Bounds on ground-state correlations in the attractive Hubbard model on the pyrochlore lattice at n = 1

Spin-½ electrons move on an infinite three-dimensional lattice with sites A, B, C and D in each cell. Each cell's bonds, with the far end's cell offset in brackets, are A–B, A–C, A–D, B–C, B–D, C–D, B–A(1,0,0), C–A(0,1,0), D–A(0,0,1), B–D(1,0,−1), B–C(1,−1,0), C–D(0,1,−1). Each site has six bonds.

  H = −Σ_bonds t T_ij + Σ_sites U d_i,

with T_ij = Σ_σ (c†_iσ c_jσ + h.c.), n_i = n_i↑ + n_i↓ and d_i = n_i↑ n_i↓. Here t = 1 and U = −4. There is n = 1 electron per site, and e is the ground-state energy per site. What can be proved about ⟨d(A000)⟩ and ⟨S(A000)·S(B000)⟩, with S_i the spin at i, and about other local means, in any ground state averaged over the translations and point symmetries of H? Sites are named by position, so B100 is site B of cell (1,0,0).

Bounds and proved ranges are rounded outwards (lower ends down, upper ends up), and a tiny safety margin can shift even round values. Percentages and ratios come from the printed numbers.

Averaging also over spin rotations changes none of the means bounded here. The state's expectation values (moments) have the given density, and obey four more kinds of constraint. Minimizing and maximizing a mean over all symmetric moments that do so is a semidefinite program, whose dual certifies the range.

Positivity: ⟨O†O⟩ ≥ 0 for every O on one bond, and for all linear combinations of the following. Operators are taken from windows: those of radius 0 to 2, counted in bonds, around the site A000 hold 1, 7 and 25 sites. The largest supplies c_i; b_i. That of radius 1 supplies S_i; {n_i, n_i²}; c_i c_i; c†_i c_j; c_i c_j; ñ_i c_j; S_i c_j; c†_i c_j c_j; S_i S_j; S_i c_l; ñ_i c_l. Here a pair i, j is a bond; l is two bonds from i; ñ_i = n_i − 1; b_iσ = (2n_i,−σ − 1)c_iσ. Adjoints and all spin components are included. Positivity is also imposed for all O on the sites A000 B000 C000 D000. These involve 635 moments and give e ≥ −3.267.

Energy: a ground state lies below every trial state. Uncorrelated sites, filled at random so as to minimize just the on-site terms, have energy −2. A BCS state (on-site pair amplitudes up to 0.30) gives e ≤ −3.107. Separate rods holding 17/24 of the bonds, in matrix-product states of bond dimension 50, give e ≤ −2.839. So the moments' energy is held below −3.107.

Stationarity: ⟨[H, O]⟩ = 0 for every number-conserving O. A search among O of low degree gave eight independent equations with no new moments, raising the bound to −3.265. An example follows. We write P_ij = c†_i↑ c†_i↓ c_j↓ c_j↑ + h.c., X_ij = Σ_σ (c†_iσ c_jσ + h.c.) n_i,−σ, Y_ij = Σ_σ (c†_iσ c_jσ + h.c.)(n_i,−σ − n_j,−σ)², S_ij = ½ c†_i σ c_j + h.c. (σ being the Pauli matrices) and R_kij = c†_k↑ c†_k↓ (c_i↓ c_j↑ + c_j↓ c_i↑) + h.c.
O = Σ_σ n_i,−σ c†_iσ c_jσ − h.c., with i = B010, j = A010, gives after merging equivalent terms
  4⟨d(A010)⟩ − ⟨n(A010) n(B010)⟩ + 4⟨S(A010)·S(B010)⟩ + 2⟨P(A010,B010)⟩ + 2⟨X(A010,B010)⟩ − 2⟨Y(A010,B010)⟩ + ⟨X(A010,A110)⟩ + 2⟨X(C000,B010)⟩ − ⟨n(A010) T(B010,C010)⟩ + 4⟨S(A010)·S(B010,C010)⟩ + 2⟨R(A010,B010,C010)⟩ − 0.5⟨n(B010) T(A010,A110)⟩ + 2⟨S(B010)·S(A010,A110)⟩ + ⟨R(B010,A010,A110)⟩ − ⟨n(B010) T(A010,C100)⟩ + 4⟨S(B010)·S(A010,C100)⟩ + 2⟨R(B010,A010,C100)⟩ = 0.
Without stationarity, the moments found at the lowest and highest ⟨d(A000)⟩ make it −0.79 and 1.11.

Stability: the state is a ground state of H − μN for some chemical potential μ, so ⟨O†[H − μN, O]⟩ ≥ 0. This is imposed for linear combinations of one-site operators from the window of radius 1. Since μ is unknown, they have to conserve N. For Hermitian O it is the sum rule ⟨[O, [H, O]]⟩ ≥ 0:
  O = d(A000) gives 6⟨X(A000,B000)⟩ ≥ 0;
  O = n(A000) gives 6⟨T(A000,B000)⟩ ≥ 0.

The table has the proved ranges as constraints are added, and then as some are weakened again.
constraints | ⟨d(A000)⟩ | ⟨S(A000)·S(B000)⟩ | seconds
single bonds and energy | 0.032 to 0.496 | −0.701 to 0.064 | <0.1
positivity and energy | 0.276 to 0.436 | −0.062 to 0.004 | 16
+ stationarity | 0.290 to 0.399 | −0.059 to −0.001 | 15
+ stability | 0.290 to 0.399 | −0.059 to −0.001 | 16
no energy ceiling | 0.000 to 0.501 | −0.170 to 0.250 | 12
no energy ceiling and no stability | 0.000 to 0.501 | −0.178 to 0.250 | 11
For ⟨d(A000)⟩, stationarity narrows the range by 32%. With no ceiling it is 4.6 times as wide. For ⟨S(A000)·S(B000)⟩, stationarity narrows the range by 12%. With no ceiling it is 7.2 times as wide.

With all constraints, the proved ranges are these, beside uncertified values.
mean | bonds apart | proved range | best trial state
⟨d(A000)⟩ | 0 | 0.290 to 0.399 | 0.339
⟨T(A000,B000)⟩ | 1 | 0.504 to 0.648 | 0.583
⟨T(B000,C100)⟩ | 2 | −0.347 to 0.099 | −0.127
⟨T(B000,B100)⟩ | 2 | −0.493 to 0.253 | −0.140
⟨S(A000)·S(B000)⟩ | 1 | −0.059 to −0.001 | −0.034
⟨S(B000)·S(C100)⟩ | 2 | −0.084 to 0.045 | −0.002
⟨S(B000)·S(B100)⟩ | 2 | −0.130 to 0.064 | −0.002
⟨n(A000) n(B000)⟩ | 1 | 0.759 to 1.328 | 0.960
⟨n(B000) n(C100)⟩ | 2 | 0.588 to 1.468 | 0.998
⟨n(B000) n(B100)⟩ | 2 | 0.395 to 1.618 | 0.998
⟨P(A000,B000)⟩ | 1 | −0.100 to 0.401 | 0.221

The sign of the spin correlation is antiferromagnetic for ⟨S(A000)·S(B000)⟩, and left open for ⟨S(B000)·S(C100)⟩ and ⟨S(B000)·S(B100)⟩. The energy itself is known to 14% of the 1.107 gained over the uncorrelated sites: −3.265 ≤ e ≤ −3.107.